Sharing out the kinetic energy in Be₂H₃¹⁰⁺ as a piece of the triangular lattice

Nuclei 1–5, of charges 4, 1, 1, 1, 4, are fixed in the xy plane at (0,0), (1,1), (3,1), (5,1) and (6,2), with x in units of 0.25 and y in units of 0.25√3. An electron in ℝ³, at distances r₁, …, r₅ from them, has H = −½Δ − 4/r₁ − 1/r₂ − 1/r₃ − 1/r₄ − 4/r₅ in atomic units. How well do fragments of fewer than 5 nuclei bound its ground energy E from below?

Bounds are rounded outwards (lower ones down, upper ones up). Gaps, and the percentages of them closed, come from the printed bounds.

The point group C₂h makes the sites within {1,5} and {2,4} equivalent. The distances are
site | to 1 | to 2 | to 3 | to 4 | to 5
1 | 0 | 0.5 | 0.866 | 1.32 | 1.73
2 | 0.5 | 0 | 0.5 | 1 | 1.32
3 | 0.866 | 0.5 | 0 | 0.5 | 0.866

If H is an average of Hamiltonians with charges on fewer sites, E is at least the average of their ground energies, since H's ground state is a trial state for each of these fragments. If each fragment's weight is shared among its images under C₂h, it's enough to match the total charges 8 on {1,5}, 2 on {2,4} and 1 on {3}. Single atoms do best with charge 11 each and the weights 8/11, 2/11 and 1/11, which gives E ≥ −60.5. For more sites, a search with linear programs picks weights, and charges in steps of 0.5. Beyond pairs it skips some sets of sites, favouring the most spread out. Pairs are certified in spheroidal coordinates, larger fragments by Birman–Schwinger.

With nearest-neighbour pairs:
−½Δ − 9/r₁ − 2/r₂ (sites 0.5 apart) ≥ −44.53, weight 8/9
−½Δ − 2/r₂ − 9/r₃ (sites 0.5 apart) ≥ −44.53, weight 1/9
The charges add up: (8/9)(9) = 8 on {1,5}; (8/9)(2) + (1/9)(2) = 2 on {2,4}; (1/9)(9) = 1 on {3}. So E ≥ −(8/9)(44.53) − (1/9)(44.53) ≥ −44.53.

With all pairs:
−½Δ − 5.5/r₁ − 5.5/r₃ (sites 0.866 apart) ≥ −22.35, weight 2/11
−½Δ − 5.5/r₁ − 5.5/r₄ (sites 1.32 apart) ≥ −19.42, weight 4/11
−½Δ − 5.5/r₁ − 5.5/r₅ (sites 1.73 apart) ≥ −18.33, weight 5/11
The charges add up: (2/11)(5.5) + (4/11)(5.5) + (5/11)(11) = 8 on {1,5}; (4/11)(5.5) = 2 on {2,4}; (2/11)(5.5) = 1 on {3}. So E ≥ −(2/11)(22.35) − (4/11)(19.42) − (5/11)(18.33) ≥ −19.46.

With triples:
−½Δ − 3/r₁ − 2.5/r₂ − 4/r₅ (sites 0.5, 1.73, 1.32 apart) ≥ −12.52, weight 2/7
−½Δ − 3.5/r₁ − 3/r₂ − 4.5/r₅ ≥ −15.82, weight 3/7
−½Δ − 4.5/r₁ − 3.5/r₃ − 4.5/r₅ (sites 0.866, 1.73, 0.866 apart) ≥ −17.81, weight 2/7
The charges add up: (2/7)(7) + (3/7)(8) + (2/7)(9) = 8 on {1,5}; (2/7)(2.5) + (3/7)(3) = 2 on {2,4}; (2/7)(3.5) = 1 on {3}. So E ≥ −(2/7)(12.52) − (3/7)(15.82) − (2/7)(17.81) ≥ −15.45.

With quadruples:
−½Δ − 4/r₁ − 1.5/r₂ − 2/r₃ − 4.5/r₅ (sites 0.5, 0.866, 1.73, 0.5, 1.32, 0.866 apart) ≥ −16.69, weight 1/2
−½Δ − 3.5/r₁ − 1.5/r₂ − 1.5/r₄ − 3.5/r₅ (sites 0.5, 1.32, 1.73, 1, 1.32, 0.5 apart) ≥ −12.74, weight 1/4
−½Δ − 4/r₁ − 1/r₂ − 1/r₄ − 4/r₅ ≥ −13.31, weight 1/4
The charges add up: (1/2)(8.5) + (1/4)(7) + (1/4)(8) = 8 on {1,5}; (1/2)(1.5) + (1/4)(3) + (1/4)(2) = 2 on {2,4}; (1/2)(2) = 1 on {3}. So E ≥ −(1/2)(16.69) − (1/4)(12.74) − (1/4)(13.31) ≥ −14.86.

All 5 nuclei together, with 13 Sturmian shells each, give −14.70 ≤ E ≤ −14.53 in 1.2 s. Gaps are measured from −14.53.
fragments | site sets tried | lower | gap/(−E) | previous gap closed | added time
atoms | 3 | −60.5 | 316% | – | –
nearest-neighbour pairs | 2 | −44.53 | 206% | 35% | 0.3 s
all pairs | 6 | −19.46 | 34% | 84% | 0.3 s
triples | 5 | −15.45 | 6.3% | 81% | 24 s
quadruples | 3 | −14.86 | 2.3% | 64% | 20 s
About 19% of the last gap is slack in the fragments' own floors, judging by uncertified energies.

By weight, the chosen pairs are 1.42 apart, against 0.910 over all 10 pairs. Searching again without one pair and its equivalents takes −19.46 to −34.68 for {1,5}, −20.39 for {1,3} and −19.58 for {1,4}. The pair bound lets each fragment choose its own state, with these uncertified moments:
state | ⟨−½Δ⟩ | ⟨1/r⟩ at 1,5 | ⟨1/r⟩ at 2,4 | ⟨1/r⟩ at 3
{1,3}, charges 5.5, 5.5 | 13.3 | 3.24 | – | 3.24
{1,4}, charges 5.5, 5.5 | 14.5 | 3.08 | 3.08 | –
{1,5}, charges 5.5, 5.5 | 15.0 | 3.03 | – | –
all 5 | 7.1 | 2.15 | 1.56 | 1.45
On average they pay 14.5 of kinetic energy for 34.0 of attraction, where the real state pays 7.1 for 21.6.

The nuclei repel by at least 45.52, so the −44.53 from nearest-neighbour pairs, unlike the atoms' bound, puts this geometry above −8, the energy of Be³⁺ and 4 distant bare nuclei.